Two atoms in a one-dimensional trap with a point barrier

Atoms A and B of masses 3 and 1 move on a continuous line, each in a harmonic trap with ħ = ω = 1, at whose centre sits a fixed point barrier C. Pairs repel by gδ(x − x′), with g(AB) = 5, g(AC) = 3 and g(BC) = 1. E is the lowest level of even parity.

Bounds are rounded outwards (lower ones down, upper ones up). Gaps come from the printed numbers.

In mass-scaled coordinates this is a plane oscillator, where a pair of reduced mass μ makes a δ line of strength γ = g√μ: 5√(3/4) = 4.3301 for AB, 3√3 = 5.1962 for AC and 1√1 = 1.0000 for BC. Each ordering fills a wedge of angle φ, with cos²φ = (3/4) × 3/3² = 1/4 (60.00°) for BAC, cos²φ = (3/4) × 1/1² = 3/4 (30.00°) for ABC and φ = 90° for ACB. Free levels are 1, 3, 3, 3, 5, 5, 5, 5, …, and hard cores on all three pairs give 1 + 180°/90.00° in ACB, so 1 ≤ E ≤ 3.

In the free state with (0, 0) quanta along and across AB, √π V = 4.3301 + 5.1962 + 1.0000 ≈ 10.526, so first order estimates 1 + 10.526/√π = 6.939, beyond even the hard-core value.

Weinstein weakens each line by letting it act on only n Hermite modes. With G their free resolvent, each negative eigenvalue of 1/γ + G(ε) is a level lifted above ε. Take ε = 2.27 and the mode exp(−x²/2), which leaves 1.77 for the motion across. On one line G = Γ(−0.635)/2Γ(−0.135) = 0.2359. Between lines √π G = Σⱼ C(2j, j) 4⁻ʲ cos²ʲφ/(2j + 1 − ε):
AB and AC: −1/1.27 + (1/8)/0.73 + (3/128)/2.73 + (5/1024)/4.73 + 0.00107/6.73 + …, so the whole series gives G = −0.3421
AB and BC: −1/1.27 + (3/8)/0.73 + (27/128)/2.73 + (135/1024)/4.73 + 0.0865/6.73 + …, so G = −0.0786
AC and BC: −1/1.27, so G = −0.4442.
On AB, AC and BC, 1/γ + G = [[0.2309 + 0.2359, −0.3421, −0.0786], [−0.3421, 0.1925 + 0.2359, −0.4442], [−0.0786, −0.4442, 1.0000 + 0.2359]], with eigenvalues −0.016, 0.709 and 1.44. Of one free level under 2.27, none can stay, so E ≥ 2.27. At 2.32, [[0.514, −0.318, −0.039], [−0.318, 0.476, −0.427], [−0.039, −0.427, 1.283]] lifts zero of one, too few.

Rayleigh–Ritz with polynomials in each wedge's polar coordinates gives upper bounds. Gaps are relative to the shift from 1, about 1.57.
n | trial functions | lower | upper | gap | time
1 | 7 | 2.27 | 2.69 | 27% | 0.12 s
2 | 19 | 2.542 | 2.572 | 1.9% | 0.14 s
4 | 61 | 2.5627 | 2.5673 | 0.29% | 0.18 s
8 | 127 | 2.5660 | 2.5673 | 0.083% | 0.28 s
16 | 271 | 2.56687 | 2.56721 | 0.022% | 0.57 s
32 | 433 | 2.56710 | 2.56721 | 0.0070% | 1.7 s
So 2.56710 ≤ E ≤ 2.56721. Eight modes give 2.194 without AB (whose trial ⟨V⟩ is 0.056), 1.918 without AC (whose trial ⟨V⟩ is 0.110) and 2.311 without BC (whose trial ⟨V⟩ is 0.152).

The same methods enclose the other low levels of this symmetry.
level | free | bounds (lower at n = 8) | all cores hard
second | 3 | [3.64431, 3.64443] | 1 + 180°/60.00° ≈ 4.000 in BAC
third | 3 | [4.22799, 4.22814] | 3 + 180°/90.00° ≈ 5.000 in ACB
fourth | 3 | [4.4964, 4.4999] | 1 + 360°/90.00° ≈ 5.000 in ACB
fifth | 5 | [5.480271, 5.480285] | 3 + 180°/60.00° ≈ 6.000 in BAC
sixth | 5 | [5.60980, 5.61016] | 1 + 360°/60.00° ≈ 7.000 in BAC

Scaling all couplings:
g(AB), g(AC), g(BC) | lower at n = 16 | upper
0.5, 0.3, 0.1 | 1.487285 | 1.487321
2.5, 1.5, 0.5 | 2.29371 | 2.29404
10, 6, 2 | 2.74460 | 2.74488
50, 30, 10 | 2.93712 | 2.93730